Weighted Anderson clusters for the spin-½ Heisenberg kagome strip

Each cell n ∈ ℤ has spins aₙ, bₙ, cₙ, dₙ and fₙ of length ½ (ħ = 1), and

H = Σₙ [aₙ·cₙ + bₙ·cₙ + cₙ·dₙ + cₙ·fₙ + aₙ·dₙ + bₙ·fₙ + 2 (dₙ·aₙ₊₁ + fₙ·bₙ₊₁)].

Bound the ground-state energy per cell, e, by sharing each coupling among its copies in a finite cluster, equally and then optimally.

Gaps come from the printed, rounded bounds.

If the translates of K add up to H, then e is at least K's lowest level. All bounds are verified and rounded outwards. On the consecutive sites a₁, b₁, c₁, d₁, f₁, a₂, b₂ (written a₁…b₂), equal shares give

K = a₁·c₁ + b₁·c₁ + c₁·d₁ + c₁·f₁ + a₁·d₁ + b₁·f₁ + 2 (d₁·a₂ + f₁·b₂).

The sectors of K begin at −4.1014 for total spin ½ (14 multiplets), −3.087 for 3/2 (14), −0.5 for 5/2 (6) and 2.5 for 7/2 (1). So e ≥ −4.102.

On a₁…c₂, equal shares give

K = (1/2) (a₁·c₁ + a₂·c₂ + b₁·c₁ + b₂·c₂) + c₁·d₁ + c₁·f₁ + a₁·d₁ + b₁·f₁ + 2 (d₁·a₂ + f₁·b₂).

The sectors of K begin at −3.758 for total spin 0 (14 multiplets), −3.677 for 1 (28), −3.204 for 2 (20), −0.483 for 3 (7) and 2.5 for 4 (1). So e ≥ −3.758.

The lowest multiplet has ⟨a₁·c₁⟩ = −0.48 and ⟨a₂·c₂⟩ = −0.20; ⟨b₁·c₁⟩ = −0.48 and ⟨b₂·c₂⟩ = −0.20. To first order, moving part of a positive coupling to a copy with a higher mean raises the level. Optimizing and rounding gives

K = 0.42 a₁·c₁ + 0.58 a₂·c₂ + 0.42 b₁·c₁ + 0.58 b₂·c₂ + c₁·d₁ + c₁·f₁ + a₁·d₁ + b₁·f₁ + 2 d₁·a₂ + 2 f₁·b₂.

The sectors of K begin at −3.716 for total spin 0, −3.712 for 1, −3.230 for 2, −0.491 for 3 and 2.5 for 4. So e ≥ −3.716.

Matrix-product states of bond dimension χ give e ≤ −2.663 (χ = 2), −3.453 (χ = 4), −3.523 (χ = 8), −3.548 (χ = 16) and −3.552 (χ = 32 to 48). For 12 of the 32 clusters tried, picked by their results, the table has the lower bound with equal shares, that level's total spin, and the bound with optimized shares. A gap is the distance to −3.552 as a fraction of |e| ≈ 3.552.

cluster | spins | states | equal shares | total spin | gap | optimized | gap | time
a₁…b₂ | 7 | 128 | −4.102 | ½ | 15% | −4.102 | 15% | 0.02 s
a₁…c₂ | 8 | 256 | −3.758 | 0 | 5.8% | −3.716 | 4.6% | 0.03 s
b₁…d₂ | 8 | 256 | −3.795 | 0 | 6.8% | −3.728 | 5.0% | 0.03 s
c₁…f₂ | 8 | 256 | −3.758 | 0 | 5.8% | −3.716 | 4.6% | 0.03 s
d₁…a₃ | 8 | 256 | −4.010 | 0 | 13% | −4.010 | 13% | 0.02 s
f₁…b₃ | 8 | 256 | −4.010 | 0 | 13% | −4.010 | 13% | 0.02 s
d₁…b₃ | 9 | 512 | −3.675 | ½ | 3.5% | −3.675 | 3.5% | 0.02 s
c₁…b₃ | 10 | 1024 | −3.975 | 0 | 12% | −3.675 | 3.5% | 0.07 s
a₁…a₃ | 11 | 2048 | −4.002 | ½ | 13% | −3.641 | 2.5% | 0.2 s
a₁…b₃ | 12 | 4096 | −3.823 | 0 | 7.6% | −3.607 | 1.5% | 0.3 s
a₁…c₃ | 13 | 8192 | −3.740 | ½ | 5.3% | −3.603 | 1.4% | 0.4 s
c₁…a₄ | 14 | 16384 | −3.766 | 0 | 6.0% | −3.596 | 1.2% | 2 s

So −3.596 ≤ e ≤ −3.552. The lower bound comes from the row c₁…a₄, by a separate certificate that is not printed. The cluster d₁…a₃, which cuts c₁·d₁, c₁·f₁, a₁·d₁, b₁·f₁ on the left and a₃·c₃, a₃·d₃, f₂·b₃ on the right, leaves an optimized gap of 0.458, which is 2.8 times the 0.164 of a₁…c₂, which cuts d₀·a₁, f₀·b₁ on the left and c₂·d₂, c₂·f₂, a₂·d₂, b₂·f₂ on the right. On a₁…a₃ optimizing gains 0.361. With the rest kept equal, reweighting aₙ·cₙ, bₙ·cₙ, cₙ·dₙ, cₙ·fₙ, aₙ·dₙ and bₙ·fₙ alone recovers 96% of the unrounded gain; dₙ·aₙ₊₁ alone, 1% (separate gains need not add up).

On c₁…a₄, the rounded shares below, listed from left to right, prove e ≥ −3.597. This cluster's −3.596 in the table above uses the shares before rounding. At the optimum, some state of the lowest level gives all copies of a term one mean. The means are uncertified.

term | copies' means at equal shares | new shares | common mean at the optimum | trial state
aₙ·cₙ | −0.45, −0.22 | 0.51, 0.49 | −0.215 | −0.211
bₙ·cₙ | −0.29, 0.002 | 0.49, 0.51 | −0.220 | −0.211
cₙ·dₙ | −0.46, −0.001, −0.07 | 0.15, 0.62, 0.23 | −0.214 | −0.211
cₙ·fₙ | −0.29, −0.04, −0.68 | 0.1, 0.76, 0.14 | −0.229 | −0.211
aₙ·dₙ | −0.10, −0.12 | 0.6, 0.4 | −0.050 | −0.032
bₙ·fₙ | −0.07, −0.03 | 0.59, 0.41 | −0.041 | −0.032
dₙ·aₙ₊₁ | −0.50, −0.65, −0.72 | 0.6, 1.28, 0.12 | −0.658 | −0.661
fₙ·bₙ₊₁ | −0.64, −0.73 | 0.5, 1.5 | −0.656 | −0.661

Periodic rings have the uncertified energies per cell −3.6749 for 2 cells (below [−3.596, −3.552]) and −3.5187 for 3 (above).

With coupling J on dₙ·aₙ₊₁ and fₙ·bₙ₊₁, the cluster a₁…c₂ has these rounded best shares. The upper bounds use χ ≤ 16.

J | equal-share bound | shares of aₙ·cₙ | bₙ·cₙ | e ≥ | e ≤
0.5 | −2.341 | 0.75, 0.25 | 0.75, 0.25 | −1.994 | −1.767
1 | −2.641 | 0.6, 0.4 | 0.6, 0.4 | −2.513 | −2.291
3 | −5.171 | 0.3, 0.7 | 0.3, 0.7 | −5.050 | −4.910
4 | −6.626 | 0.25, 0.75 | 0.25, 0.75 | −6.434 | −6.323